Weighted clusters for the spin-1 Heisenberg model on the maple-leaf lattice with the short diagonals of its hexagons, J = (0.5, 1, 0.5, 0.8)

Spins 1 sit on the infinite maple-leaf lattice with the short diagonals of its hexagons. Its 2D cell has six sites (A1 to A6), and A2(0,1) is A2 shifted by (0,1) cells. Each cell's 21 bonds form four symmetry classes:
class 1, J₁ = 0.5: A1–A2(0,1), A1–A5(−1,0), A2–A5(−1,−1), A3–A4(0,1), A3–A6(1,1), A4–A6(1,0) (making triangles)
class 2, J₂ = 1: A1–A4(−1,0), A2–A3(0,−1), A5–A6(1,1) (making dimers)
class 3, J₃ = 0.5: A1–A3, A1–A6, A2–A4, A2–A6, A3–A5, A4–A5 (making hexagons)
class 4, J₄ = 0.8: A1–A2, A1–A5, A2–A5, A3–A4, A3–A6, A4–A6 (short diagonals, making triangles)
H = Σ J Sᵢ·Sⱼ counts each bond once, with ħ = 1. Bound the ground-state energy per site, e.

Bounds are rounded outwards (lower ones down, upper ones up). Unless stated otherwise, gaps and percentages come from the printed numbers.

Let c₁, c₂, c₃, c₄ be the means of ⟨S·S⟩ over each class. Then e = 0.5 c₁ + 0.5 c₂ + 0.5 c₃ + 0.8 c₄. Adding angular momenta shows c₁ + c₂ + c₃ ≥ −3 on a triangle (A1, A3, A2(0,1)) and 3c₄ ≥ −3 on a triangle (A1, A2, A5). Multiplying by 0.5 and 4/15 and summing gives e ≥ −2.3000.

Any state bounds e from above. These repeat a unit along the given cell vectors, perhaps with commuting or disjoint gates on top, so that interval arithmetic can evaluate them on the infinite lattice.
optimized unit | repeated by | e ≤
24 unentangled spins | (2,0) (0,2) | −1.0760
24 spins with 84 commuting gates exp(−iθSᶻSᶻ), one a bond, in local axes | (2,0) (0,2) | −1.2668
two 10-site and two 2-site clusters | (2,0) (0,2) | −1.2376
two 10-site and two 2-site clusters joined by eight 3-site gates | (2,0) (0,2) | −1.3071

For Anderson's cluster bound, spread one cell's total couplings, 3 for c₁, 3 for c₂, 3 for c₃ and 4.8 for c₄, over the matching terms in a cluster, to make an operator W. Averaged over its symmetry copies, ⟨W⟩ = 6e in the ground state, so e ≥ λ/6 for its lowest eigenvalue λ. The weights can be tuned, and other terms added with weights that cancel over equivalent places, since neither changes that average. These are five of 38 clusters tried with tuned weights, each the best trade-off of bound and simplicity in its size range, except IV, picked as a weaker contrast:
I, a class-4 bond with three of its ten neighbours: A1, A2, A6, A4(−1,0), A5
II, A1 with five of its seven neighbours: A1, A3, A6, A2, A5, A4(−1,0)
III, A1 with its seven neighbours: A1, A4(−1,0), A5(−1,0), A2(0,1), A3, A6, A2, A5
IV, a class-2 bond with six of its ten neighbours: A1, A4(−1,0), A6, A5(−1,0), A2(0,1), A3(−1,−1), A3, A2(−1,0)
V, a square with six of its twelve neighbours: A1, A2, A4, A3, A5, A6, A1(1,0), A4(−1,0), A2(0,1), A3(0,−1)

The table has certified lower bounds on e, with the number of free weights in brackets. The gap is from a row's best bound to the best trial state's energy, relative to that energy's magnitude, 1.3071.
cluster | sites | bonds by class | equal weights | tuned weights | added pair terms | added four-site terms | gap | seconds
I | 5 | 1+1+2+3 | −2.2230 | −1.8756 (3) | −1.8259 (6) | none free | 40% | <0.1
II | 6 | 1+1+4+4 | −2.4605 | −1.8520 (6) | −1.7924 (14) | −1.7720 (20) | 36% | 0.3
III | 8 | 4+2+5+4 | −1.9608 | −1.5721 (11) | −1.5296 (30) | −1.5276 (51) | 17% | 3
IV | 8 | 6+3+4+2 | −2.3548 | −2.2193 (4) | −2.1820 (10) | −2.1797 (13) | 67% | 0.8
V | 10 | 4+4+6+6 | −1.8048 | −1.6054 (6) | −1.5811 (26) | not run | 21% | 28
On III, tuned weights close 59% of the gap from −1.9608, added pair terms 6.5% and added four-site terms 0.31%. The 6 sites of II beat the 8 of IV by 0.4077.

Number the sites of III from 1 to 8. Each row's terms share its weight evenly.
for | terms | equal weight | mean in a ground state of that W | tuned weight
c₁ | 1–3 | 0.75 | 0.483 | 1.068
c₁ | 1–4 | 0.75 | −0.340 | 1.023
c₁ | 2–6 | 0.75 | −0.511 | 0.636
c₁ | 3–4 | 0.75 | −1.545 | 0.273
c₂ | 1–2 | 1.5 | −1.768 | 2.295
c₂ | 4–5 | 1.5 | −1.302 | 0.705
c₃ | 1–5 | 0.6 | −0.041 | 1.085
c₃ | 1–6 | 0.6 | 0.348 | 1.062
c₃ | 2–3 | 0.6 | −0.568 | 0.651
c₃ | 5–8 | 0.6 | −1.035 | 0.121
c₃ | 6–7 | 0.6 | −1.285 | 0.081
c₄ | 1–7 | 1.2 | −0.434 | 1.771
c₄ | 1–8 | 1.2 | −0.248 | 1.794
c₄ | 5–6 | 1.2 | −1.369 | 0.28
c₄ | 7–8 | 1.2 | −1.430 | 0.955
Equal weights let c₁ be −1.545 on 3–4 but 0.483 on the equivalent 1–3. Tuning gives these two terms the weights 0.27 and 1.1, and both means become −0.395 in a mixture of the tuned W's lowest states. For total Sᶻ = 1, 2, 3, 4, 5, W's lowest levels are −9.4325, −9.4325, −9.4325, −9.2496, −8.8714, and no other sector goes below the least of them. With these rounded weights, interval Cholesky factorization proves W ≥ −9.4326, so e ≥ −1.5721.

That optimum still tells apart operators that the lattice makes equivalent. Added terms equalize the sets (a), (b) and (c) in turn, each the best of up to four tried, using eight of the 19 further free weights.
set | added terms | mean just before its turn | weight
(a) | (S·S)² on 1–7 | 1.580 | 0.14
(a) | (S·S)² on 1–8 | 1.563 | 0.07
(a) | (S·S)² on 5–6 | 1.898 | 0.11
(a) | (S·S)² on 7–8 | 1.030 | −0.32
(b) | (S·S)² on 1–5 | 1.469 | 0.08
(b) | (S·S)² on 1–6 | 1.416 | −0.08
(b) | (S·S)² on 2–3 | 1.181 | −0.17
(b) | (S·S)² on 5–8 | 1.518 | 0.09
(b) | (S·S)² on 6–7 | 1.546 | 0.08
(c) | S·S on 2–5 | 0.332 | −0.12
(c) | S·S on 4–8 | 0.624 | 0.12
The 15 earlier weights are now 1.13, 1.08, 0.54, 0.25, 2.28, 0.72, 1.18, 0.9, 0.64, 0.23, 0.05, 1.8, 1.85, 0.34, 0.81. With this rounding, W ≥ −9.2083, so e ≥ −1.5348, a gain of 0.0373. With unrounded weights, the three steps bring 75%, 15% and 10% of the gain. The table's −1.5296 comes from a separate certificate, with all 30 free weights tuned to seven decimals.

The best lower bound is the table's entry for III with added four-site terms, whose certificate isn't printed. So −1.5276 ≤ e ≤ −1.3071, which is 0.2311 to 0.4516 below the unentangled state's −1.0760.
uncertified mean | optimum of cluster III | best trial state | difference × coefficient in e
c₁ | −0.3444 | −0.0639 | 0.1403
c₂ | −1.2465 | −1.1685 | 0.0390
c₃ | −0.3357 | −0.3939 | −0.0291
c₄ | −0.7054 | −0.6175 | 0.0703
The last column adds up to 0.2205, which is cluster III's gap.

Retuning cluster III, without added terms, at other values of J₃ gives these bounds, beside its uncertified means:
J₃ | e ≥ | c₁ | c₂ | c₃ | c₄
−0.1 | −1.6604 | −0.58 | −1.52 | 0.43 | −0.71
0.1 | −1.5822 | −0.57 | −1.50 | 0.33 | −0.73
0.3 | −1.5403 | −0.50 | −1.40 | 0.03 | −0.75
0.7 | −1.6497 | −0.33 | −1.15 | −0.47 | −0.73
0.9 | −1.7548 | −0.28 | −1.08 | −0.58 | −0.69
1.3 | −2.0146 | −0.22 | −0.97 | −0.70 | −0.63
Used as a trial state at another J₃, the original ground state has energy e + (c₃)(J₃ − 0.5), which can't be below that row's bound. Since e ≤ −1.3071, J₃ = 1.3 gives c₃ ≥ (−2.0146 + 1.3071)/0.8 ≥ −0.885 and J₃ = −0.1 gives c₃ ≤ (−1.6604 + 1.3071)/(−0.6) ≤ 0.589.